Lowest energy at 5/2 flux quanta per cell in a hexagonal lattice with plane group p3m1

A spinless charge in the infinite plane has H = (−i∇ − A)² + V, with

V = −0.3 C₁ − 0.1 C₂
C₁ = sin x − sin y − sin(x − y)
C₂ = sin(3x − 2y) − sin(3x − y) + sin(2x − 3y) − sin(2x + y) − sin(x − 3y) + sin(x + 2y)

The coordinates are the phases bᵢ·r of the cell's reciprocal basis, so ∇² = ∂x² + ∂x∂y + ∂y², with energies in units of ħ²b₁²/2m. Reciprocal vectors G = (h, j) have integer entries, and |G|² = h² + hj + j². Lengths are in units of 1/b₁. The field B = curl A is uniform, and B times the cell's area is 2π × 5/2. Bound the bottom E₀ of the spectrum.

Bounds are rounded outwards (lower ones down, upper ones up) unless marked ≈, and the factors exp(−X/2) and √(1 − exp(−X)) below are rounded up. Percentages come from the printed numbers.

The cell's area is 4π²/√0.75, so B ≈ 0.344581, and without V the Landau levels are (2n + 1)B. Term by term V ≥ −(0.3×3 + 0.1×6) = −1.5, and subdividing the cell proves V ≥ v = −0.76. Hence E₀ ≥ B + v ≥ −0.416. By the diamagnetic inequality, E₀ is also at least its value with no field, which plane waves put above −0.135. To mix the two, let K = (−i∇ − A)² ≥ B and write H = 0.5K + (0.5K + V). The bracket is at least the bottom of −0.5∇² + V, which plane waves put above −0.240. So E₀ ≥ 0.5B − 0.240 ≥ −0.068, better than either.

Let P project on the lowest Landau level. It turns a wave exp(iG·r) into exp(−X/2) times a unitary, with X = |G|²/2B. These are the waves of V and V²:

wave | G² | sum of coefficients' sizes ≤ | X | exp(−X/2) ≤
C₁ | 1 | 3 | 1.451 | 0.485
C₂ | 7 | 6 | 10.2 | 0.007
C₃ = cos x + cos y + cos(x − y) | 1 | 3 | 1.45 | 0.485
C₄ = cos(2x − y) + cos(x − 2y) + cos(x + y) | 3 | 3 | 4.35 | 0.114
C₅ = cos 2x + cos 2y + cos(2x − 2y) | 4 | 3 | 5.804 | 0.055
C₆ = cos(3x − 2y) + cos(3x − y) + cos(2x − 3y) + cos(2x + y) + cos(x − 3y) + cos(x + 2y) | 7 | 6 | 10.2 | 0.007
C₇ = cos 3x + cos 3y + cos(3x − 3y) | 9 | 3 | 13.1 | 0.002
C₈ = cos(4x − 2y) + cos(2x − 4y) + cos(2x + 2y) | 12 | 3 | 17.4 | 0.001
C₉ = cos(4x − 3y) + cos(4x − y) + cos(3x − 4y) + cos(3x + y) + cos(x − 4y) + cos(x + 3y) | 13 | 6 | 18.9 | 0.001
C₁₀ = cos 4x + cos 4y + cos(4x − 4y) | 16 | 3 | 23.2 | 0.001
C₁₁ = cos(5x − 4y) + cos(5x − y) + cos(4x − 5y) + cos(4x + y) + cos(x − 5y) + cos(x + 4y) | 21 | 6 | 30.5 | 0.001
C₁₂ = cos 5x + cos 5y + cos(5x − 5y) | 25 | 3 | 36.3 | 0.001
C₁₃ = cos(6x − 3y) + cos(3x − 6y) + cos(3x + 3y) | 27 | 3 | 39.2 | 0.001
C₁₄ = cos(6x − 4y) + cos(6x − 2y) + cos(4x − 6y) + cos(4x + 2y) + cos(2x − 6y) + cos(2x + 4y) | 28 | 6 | 40.6 | 0.001

So ‖PVP‖ ≤ 0.9×0.485 + 0.6×0.007 = 0.4407. Each wave leaks out of the level with amplitude √(1 − exp(−X)), so the squared coupling to higher levels is at most (0.9×0.876 + 0.6×1)² ≤ 1.928. It's also at most ‖PV²P‖, and
V² = 0.165 − 0.1 C₃ + 0.04 C₄ + 0.015 C₅ + 0.02 C₆ − 0.06 C₇ − 0.05 C₈ + 0.03 C₉ − 0.01 C₁₀ + 0.01 C₁₁ − 0.01 C₁₂ + 0.01 C₁₃ − 0.005 C₁₄
makes that at most 0.165 + 0.3×0.485 + 0.12×0.114 + 0.045×0.055 + 0.12×0.007 + 0.18×0.002 + 0.15×0.001 + 0.18×0.001 + 0.03×0.001 + 0.06×0.001 + 0.03×0.001 + 0.03×0.001 + 0.03×0.001 ≤ 0.329. The two blocks of H are at least B − 0.4407 ≥ −0.0962 and 3B + v ≥ 0.2737. The 2×2 matrix with that diagonal and squared coupling 0.329 gives E₀ ≥ −0.514, which is no improvement. From above, the level's Gaussian state damps each wave by exp(−X). Centred at (2/3, 4/3)π, where C₁ ≈ 2.60 and C₂ ≈ −5.20, it gives E₀ ≤ 0.162.

The unitaries for (1, 0) and (0, 1) commute up to exp(±2πi × 2/5), so they reduce to 5×5 clock and shift matrices, times phases exp(iθ₁) and exp(iθ₂). Now let P keep N levels. At each θ, Ritz's method gives an upper bound. Any E < (2N + 1)B + v is a lower one if no eigenvalue falls below it on subtracting [PV²P − (PVP)²]/[(2N + 1)B + v − E] (Schur). The best state's energy is stationary in θ, so a grid of half-spacing δ misses it by at most ½Σ|V(G)|(|h| + |j|)²δ² ≈ 5.90δ², an allowance that the lower bounds include.

N | (2N + 1)B + v | E₀ ≥ | E₀ ≤ | width/(B − E₀) | allowance for θ | time
1 | 0.27 | −0.215 | 0.121 | 109% | 0.0072 | 0.2 s
2 | 0.96 | −0.033 | 0.070 | 33% | 0.00080 | 2.1 s
4 | 2.34 | 0.025 | 0.043 | 5.8% | 0.00080 | 3.5 s
8 | 5.10 | 0.0335 | 0.0401 | 2.1% | 0.00080 | 6.4 s
20 | 13.37 | 0.03543 | 0.03627 | 0.27% | 0.00080 | 24 s

So 0.03543 ≤ E₀ ≤ 0.03627, and the lattice lowers the energy by between 0.30831 and 0.30916. The lowest level's upper bound alone finds 73% of the proved 0.30831. At other fields:

flux quanta | B | E₀ | B − E₀
0 | 0 | [−0.135, −0.134] | [0.134, 0.135]
2 | 0.2757 | [−0.010, −0.004] | [0.279, 0.286]
5/2 | 0.344581 | [0.03543, 0.03627] | [0.30831, 0.30916]
6 | 0.82699 | [0.377, 0.379] | [0.447, 0.450]